Two-sided bounds on the π ionization energies of CH₂CHNNCHCH₂

C₄H₆N₂ is the planar all-trans zigzag CH₂–CH–N–N–CH–CH₂, numbered 1 to 6 in that order. Its chain bonds lie in the yz plane at ±30° to +y, with the even atoms towards +z, and all its angles are 120°. Its bonds, and their symmetric copies, are C1–C2 = 1.34, C2–N3 = 1.39, N3–N4 = 1.25 and C–H = 1.09 Å. Ĥ is the Coulomb Hamiltonian of 6 π electrons (38 more are frozen) in 6 orbitals: π₁² π₂² π₃² of Hartree–Fock (RHF) in cc-pVDZ, and the 3 virtual π combinations closest to the STO-3G space. Its rounded integrals define a finite-basis problem, not the continuum one. Energies are in eV, with totals counted from E(RHF) = −263.782 Eh. The Fock levels are π₁ −15.30 (38% each on N3 and N4), π₂ −11.31 (27% each on C2 and C5), π₃ −9.01 (26% each on C1 and C6), π₄ 3.65 (26% each on N3 and N4), π₅ 8.12 (26% each on C2 and C5) and π₆ 10.14 (20% each on N3 and N4). Percentages are uncertified weights of orbitals on atoms and, below, of vectors in excitations i → a of the RHF determinant (only the largest are listed).

ψ is the lowest of 92 ¹Ag states (in C₂h). Bound the vertical ionization energies I₁ ≤ I₂ ≤ …, counted within each symmetry, to ²Au and ²Bg states of C₄H₆N₂⁺ in the same orbitals, with trial spaces of up to n + 1 holes and n particles (1h, 2h1p, …) and sharp floors under higher levels. Bounds are rounded outwards. Widths are taken from the printed bounds; other table entries, intermediate steps and diagnostics use unrounded values.

As exceptions, the intervals for I + ε and comparisons between bounds come from the printed numbers. In the tables, the Ritz value θ₁ is an upper bound, and so is rounded up.

A converged Temple bound fixes ψ's energy at −2.3905. Counted from there, Ritz values θ_j are upper bounds on I_j. Let W be the Gram matrix of their residuals, with W₁₁ = σ₁². Let β_m be level m + 1, rounded down after an untimed diagonalization and proved by a Cholesky factorization, so that I_(m+1) ≥ β_m. If θ_m < β_m, the eigenvalues of the m×m matrix θ_j δ_jk − W_jk/√((β_m − θ_j)(β_m − θ_k)) are lower bounds on I₁ to I_m (Lehmann; Temple for m = 1).

²Au has 105 states, beginning with 91% π₃ hole, 68% π₁ hole, 38% π₃² → π₅ and 49% π₂ π₃ → π₄, and β₁ = 14.44, β₂ = 16.19 and β₃ = 18.00. The bare π₃ hole has θ = 9.006 + 2.390, and 19% of its variance is from 2h1p terms; its largest part is 13% π₁² π₃ → π₄². At 3h2p, θ₁ = 9.656, θ₂ = 14.667, W₁₁ = 2.377, W₂₂ = 5.780 and |W₁₂| = 0.1561. Temple gives I₁ ≥ 9.656 − 2.377/(14.44 − 9.656) ≈ 9.15. For m = 2 the diagonal is 9.656 − 2.377/6.534 = 9.29 and 14.667 − 5.780/1.523 = 10.87, and the coupling 0.1561/√(6.534×1.523) = 0.0495, so I₁ ≥ 9.29 and I₂ ≥ 10.87.
space | size | ms | θ₁ | σ₁ | I₁ ≥ (m = 1) | I₁ ≥ (m = 2) | I₁ ≥ (m = 3) | I₂ without β₁
1h | 2 | 0.4 | 11.40 | 6.14 | −1.01 | – | – | ≤ 17.70
2h1p | 15 | 0.4 | 10.80 | 5.15 | 3.51 | −23.89 | −127 | [5.98, 15.62]
3h2p | 53 | 0.7 | 9.66 | 1.54 | 9.15 | 9.29 | 6.90 | [10.87, 14.67]
4h3p | 90 | 1 | 9.63 | 1.15 | 9.35 | 9.42 | 9.45 | [14.14, 14.48]
5h4p | 104 | 1 | 9.5968 | 0.0127 | 9.5967 | 9.5967 | 9.5967 | [14.4414, 14.4443]
At 4h3p, m = 3 is 1.6 times as tight as Temple. At 2h1p, m = 3 is 19 times looser than Temple.

²Bg has 105 states, beginning with 85% π₂ hole, 68% π₃² → π₄, 31% π₁ π₃ → π₄ and 22% π₃² → π₆, and β₁ = 14.22, β₂ = 17.16 and β₃ = 18.37. The bare π₂ hole has θ = 11.310 + 2.390, and 18% of its variance is from 2h1p terms; its largest part is 14% π₁ π₂ π₃ → π₄ π₆. At 3h2p, Temple gives I₁ ≥ 11.534 − 1.815²/(14.22 − 11.534) ≈ 10.30.
space | size | ms | θ₁ | σ₁ | I₁ ≥ (m = 1) | I₁ ≥ (m = 2) | I₁ ≥ (m = 3)
1h | 1 | 0.4 | 13.71 | 6.43 | −65.92 | – | –
2h1p | 15 | 0.4 | 12.84 | 5.28 | −7.24 | −0.28 | –
3h2p | 52 | 0.7 | 11.54 | 1.82 | 10.30 | 9.44 | −7.55
4h3p | 90 | 1 | 11.49 | 1.33 | 10.83 | 11.15 | 11.21
5h4p | 103 | 1 | 11.4437 | 0.0113 | 11.4436 | 11.4436 | 11.4436
At 4h3p, m = 3 is 2.4 times as tight as Temple. At 3h2p, m = 3 is 15 times looser than Temple.

The best bounds, including those from β, compare with Koopmans' theorem (ε is the Fock level, as rounded) as follows, for the distinct tabulated levels enclosed to within 2 eV:
state | largest part | I | width/I | Koopmans' −ε | I + ε
1 ²Au | 91% π₃ hole | [9.5967, 9.5968] | 0.0010% | 9.01 | [0.5867, 0.5868]
1 ²Bg | 85% π₂ hole | [11.4436, 11.4437] | 0.00087% | 11.31 | [0.1336, 0.1337]
2 ²Au | 68% π₁ hole | [14.4414, 14.4443] | 0.020% | 15.30 | [−0.8586, −0.8557]